Lower bounds from spin-reflection positivity for a C₁₂H₁₂ hydrocarbon with one hexagon in the Hubbard model

The molecule is C₁₂H₁₂, with the SMILES C=CC1=CC=C(C=C)C(=C)C1=C. Its 12 carbons, numbered in that order, have one π orbital each, and the 12 bonds are 1–2–…–8, 9–10, 11–12, 3–11, 6–9 and 9–11. The Hamiltonian is H = −t Σ hᵢⱼ + U Σ nᵢ↑nᵢ↓, where hᵢⱼ = Σσ (c†ᵢσ cⱼσ + h.c.) hops along a bond. Here t = 1 and U = 8, so energies are in units of t.

E(M) is the lowest energy of this finite lattice model with 12 π electrons and Sᶻ = M, that is, with total spin at least M. We certify these energies and the spin gap.

Bounds are rounded outwards (lower ones down, upper ones up), unless marked ≈. Differences and percentages come from the printed numbers, and errors marked < are rounded up.

Atoms 1, 3, 5, 7, 9 and 12 form one sublattice, against six in the other, and we start from half the difference, M = 0. Exchange particles and holes for the down spins, with a sign on one sublattice. A state becomes a 924×924 matrix W, indexed by the occupations a of six up electrons and b of six down holes. H acts as L(W) = TW + WT + D∘W, where T is the spinless hopping, ∘ multiplies entries, and D(a, b) = 48 − 8a·b. The cross term is minus a Gram matrix.

Replacing a Hermitian W by |W| can't raise that term and changes no other, so some lowest state has W₀ ⪰ 0 (Lieb). If W ≻ 0 and L(W) ⪰ eW, then E(0) tr(W₀W) = tr(W₀L(W)) ≥ e tr(W₀W). This matrix form of Barta's bound needs only 924×924 factorizations for 853,776 amplitudes. The Hückel levels are ±2.348, ±1.717, ±1.375, ±1, ±0.771 and ±0.234. W = 1 has L(W) = 2T, so the lowest six give e ≈ 2×(−7.445) = −14.890. The best determinant found gives −2.93882 and a converged Lanczos vector −3.90664. Errors below are measured from the latter, as shares of the correlation energy between the two, 0.96782.

The matrix exp(−βT) is a projected spin-density-wave state, and multiplying its entries by exp(−gD), a Gutzwiller factor, keeps it positive. With tr W² = 1 and δ = 10⁻⁷ added to the diagonal, the largest e and the Rayleigh quotient bracket E(0) (a dash is below −100):

β | g = 0 | g = 0.05 | g = 0.1 | g = 0.2 | g = 0.3
0.1 | [−9.8, −2.0] | [−11.3, −1.5] | [−12.4, −1.0] | [−13.7, −0.5] | [−15, −0.2]
0.2 | [−5.9, −3.04] | [−8.3, −2.5] | [−10.2, −1.9] | [−12.6, −0.9] | [−13.8, −0.4]
0.3 | [−15, −3.10] | [−5.9, −3.10] | [−8.2, −2.5] | [−11.5, −1.3] | [−13.3, −0.6]
0.5 | [−57, −1.6] | [−12.6, −3.22] | [−5.4, −3.29] | [−9.7, −2.0] | [−12.4, −1.0]
1 | [–, 3.3] | [−41, −1.2] | [−11.7, −3.23] | [−7.3, −3.03] | [−10.7, −1.6]
2 | [–, 7.4] | [−66, 1.6] | [−24, −1.9] | [−10.2, −3.27] | [−10.4, −2.0]

The best lower bound here, at β = 0.5 and g = 0.1, errs by 154%, and the best upper bound, at the same point, by 64%. Lanczos vectors grown from W = 1 needn't be positive, so δ is tuned for their lower bounds.

steps | least eigenvalue of W | δ | E(0) ≥ | error | E(0) ≤ | error
4 | −0.004 | 0.03 | −6.23 | 240% | −3.232 | 70%
8 | −0.009 | 0.03 | −6.76 | 295% | −3.672 | 24%
12 | −0.005 | 0.03 | −8.75 | 500% | −3.817 | 9.3%
16 | −0.005 | 0.03 | −10.20 | 650% | −3.880 | 2.8%
24 | −8×10⁻⁴ | 0.003 | −8.63 | 488% | −3.9052 | 0.15%
32 | −10⁻⁴ | 3×10⁻⁴ | −5.04 | 117% | −3.90659 | 0.0052%
48 | 10⁻⁵ | 10⁻⁵ | −4.03 | 13% | −3.90664 | <0.002%

After 145 Lanczos steps, W's eigenvalues begin 0.376, 0.341, 0.212, 0.211 and 0.206. With δ = 10⁻⁹ it proves −3.90666 ≤ E(0) ≤ −3.90664, in 18 s. Other sectors go the same way.

M | size of W | free electrons | E(M) ≥ | E(M) ≤ | E(M) − E(M − 1)
0 | 924 | −14.890 | −3.9067 | −3.9066 | –
1 | 792 | −14.422 | −3.7642 | −3.7641 | [0.1424, 0.1426]
2 | 495 | −12.880 | −3.3900 | −3.3899 | [0.3741, 0.3743]
3 | 220 | −10.880 | −2.8704 | −2.8703 | [0.5195, 0.5197]
4 | 66 | −8.130 | −2.2021 | −2.2020 | [0.6682, 0.6684]
5 | 12 | −4.696 | −1.2003 | −1.2002 | [1.0017, 1.0019]
6 | 1 | 0.000 | 0.0000 | 0.0000 | [1.2002, 1.2003]

So the ground state is a singlet, and the lowest state of higher spin is 0.1424 to 0.1426 above it, against 0.468 for free electrons.